The ground-state spin of Cr₁₁ as an 11-site fragment of the face-centred cubic lattice

All 11 sites are Cr³⁺ (s = 3/2). H = Σ J Sᵢ·Sⱼ over 18 bonds (model values, cm⁻¹):
J = 6 on 1–2, 1–3, 2–5, 3–4, 3–5, 3–6, 4–6, 4–7, 5–6, 5–8, 6–7, 6–8, 6–9, 7–9, 7–10, 8–9, 9–11, 10–11
Without diagonalizing, which total spin from 1/2 to 33/2 has the least energy E(S)? M is the total Sᶻ.

Bounds, including those in the coupled state's steps, are rounded outwards (lower ones down, upper ones up) unless marked “about”. Differences and the percentage come from the printed bounds.

Lieb–Mattis fails on the loop 3–4–6–3, with its 3 antiferromagnetic bonds. A best collinear state turns 2, 3, 7, 8, 11 down and frustrates 4–6, 5–6, 6–9, for an energy −243 + 2×40.5 = −162 and |M| = 3/2.

S(A) sums the spins on the sites A, and a ⊗ b → c gives the sizes of two spins and of their sum. In a coupled state Sᵢ acts as gᵢS(A) (projection theorem), with g = 1 at first. Joining A to B adds the energy K times the product S(A)·S(B), where K = Σ J gᵢgⱼ over the bonds between them:
  Align S(2,3) to 3: g = 1/2.
  Align S(4,9) to 3: g = 1/2.
  Align S(7,11) to 3: g = 1/2.
  S₁ with S(2,3), 3/2 ⊗ 3 → 3/2: product (3.75 − 3.75 − 12)/2 = −6, K = 2×6×(1/2) = 6, energy −36; g scales by (3.75 − 6)/3.75 = −3/5 and 8/5.
  S(1,2,3) with S₈, 3/2 ⊗ 3/2 → 3: product (12 − 3.75 − 3.75)/2 = 2.25, K = 0, energy 0; g scales by 1/2 and 1/2.
  S(1,2,3,8) with S₆, 3 ⊗ 3/2 → 7/2: product (15.75 − 12 − 3.75)/2 = 0, K = 6×(2/5) + 6×(1/2) = 5.4, energy 0; g scales by (12 + 0)/15.75 = 16/21 and 5/21.
  S(7,11) with S₁₀, 3 ⊗ 3/2 → 3/2: product (3.75 − 12 − 3.75)/2 = −6, K = 2×6×(1/2) = 6, energy −36; g scales by (12 − 6)/3.75 = 8/5 and −3/5.
  S(1,2,3,6,8) with S₅, 7/2 ⊗ 3/2 → 2: product (6 − 15.75 − 3.75)/2 = −6.75, K = 2×6×(32/105) + 6×(5/21) + 6×(8/21) = 258/35, energy −3483/70; g scales by (15.75 − 6.75)/6 = 3/2 and −1/2.
  S(1,2,3,5,6,8) with S(7,10,11), 2 ⊗ 3/2 → 7/2: product (15.75 − 6 − 3.75)/2 = 3, K = 6×(5/14)×(4/5) = 12/7, energy 36/7; g scales by (6 + 3)/15.75 = 4/7 and 3/7.
  S(1,2,3,5,6,7,8,10,11) with S(4,9), 7/2 ⊗ 3 → 1/2: product (0.75 − 15.75 − 12)/2 = −13.5, K = 6×(64/245)×(1/2) + 2×6×(10/49)×(1/2) + 3×6×(12/35)×(1/2) + 6×(16/49)×(1/2) = 1488/245, energy < −81.99.
So min E ≤ −2×36 − 3483/70 + 36/7 − 81.99 < −198.60, with S = 1/2. A matrix-product state certifies E(1/2) ≤ −211.31. Any sector with a lower bound above that is out.

Split H − 24M into solvable pieces, whose minima add up to a lower bound. M′ is a piece's own M:
  3 S₁·S₂ − 7.5M′ is least at 3/2 ⊗ 3/2 → 2: 3×(−0.75) − 7.5×2 = −17.25; likewise S₁₀·S₁₁
  3 S₃·S(1,4) − 7.5M′ is least at 3/2 ⊗ 3 → 3/2: 3×(−6) − 7.5×(3/2) = −29.25; likewise S₅·S(2,8), S₇·S(4,10) and S₉·S(8,11)
  1.5 S(3,4,6)² − 4.5M′ is least at spin 1/2: 1.5×0.75 − 4.5×(1/2) = −1.125; likewise S(4,6,7)², S(5,6,8)² and S(6,8,9)²
  1.5 S(3,5,6)² − 3M′ is least at spin 1/2: 1.5×0.75 − 3×(1/2) = −0.375; likewise S(6,7,9)²
  3 S(1,5)·S(2,3) − 9M′ is least at 3 ⊗ 3 → 2: 3×(−9) − 9×2 = −45; likewise S(7,11)·S(9,10)
Bonds in several pieces get their full J: 2×3 = 6 on 1–2, 1–3, 3–4, 3–5, 3–6, 4–6 (and bonds equivalent by symmetry). The pieces' fields total 9 + 2×7.5 = 24 on 1, 2, 10, 11; 9 + 7.5 + 4.5 + 3 = 24 on 3, 5, 7, 9; 2×7.5 + 2×4.5 = 24 on 4, 8; 4×4.5 + 2×3 = 24 on 6. Subtract the squares' s(s+1) terms, 101.25. The sum is −2×17.25 − 4×29.25 − 4×1.125 − 2×0.375 − 2×45 − 101.25 = −348, so at M = S, E(S) ≥ −348 + 24S. That reaches −211.31 at S ≈ 5.70, and excludes S ≥ 13/2.

A moment bound minimizes ⟨H⟩ requiring only ⟨O†O⟩ ≥ 0 for spin polynomials O of a given degree (at degree 3, scalars and vectors on connected sites), and that S² acts as S(S+1) in the moments used. Optimality adds two facts about a sector's lowest state: ⟨[H, Sᵢ·Sⱼ×Sₖ]⟩ = 0, and ⟨[O, [H, O]]⟩ ≥ 0 for O = Σ c Sᵢ·Sⱼ. Certified bounds on E(S) (costs are for S = 1/2), with a dash where one wasn't run:
S | multiplets | degree 1 (18 moments, <0.1 s) ≥ | degree 2 (436, 0.5 s) ≥ | + optimality (436, 0.9 s) ≥ | + degree 3 (2138, 8 s) ≥ | trial ≤
1/2 | 29,150 | −284.86 | −213.37 | −212.98 | −211.79 | −211.31
3/2 | 52,844 | −281.51 | −210.05 | −209.61 | −208.13 | −207.38
5/2 | 67,232 | −275.45 | −203.67 | – | – | –
7/2 | 71,060 | −266.66 | −194.29 | – | – | –
9/2 | 65,680 | −255.08 | −181.87 | – | – | –
11/2 | 54,220 | −240.68 | −166.41 | – | – | –
The spins not listed are already excluded.

Degree 1 removes none; degree 2 removes S = 3/2 to 11/2. E(1/2) is enclosed to 0.48 cm⁻¹ (0.23% of 211.31). So the ground state has S = 1/2, and not the collinear 3/2. The lowest level of another spin lies between −208.13 + 211.31 = 3.18 and −207.38 + 211.79 = 4.41 cm⁻¹ higher. In H − hM, no higher spin crosses before h = 3.18 cm⁻¹, about 3.4 T at g = 2 (0.9337 cm⁻¹ per tesla).

Uncertified, symmetrized ⟨Sᵢ·Sⱼ⟩ at S = 1/2 in the last relaxation (trial state in brackets), for one bond of each symmetry class: −3.03 (−3.04) on 1–2, −2.71 (−2.71) on 1–3, −2.20 (−2.18) on 3–4, −2.39 (−2.38) on 3–5, −0.58 (−0.57) on 3–6, −1.26 (−1.27) on 4–6.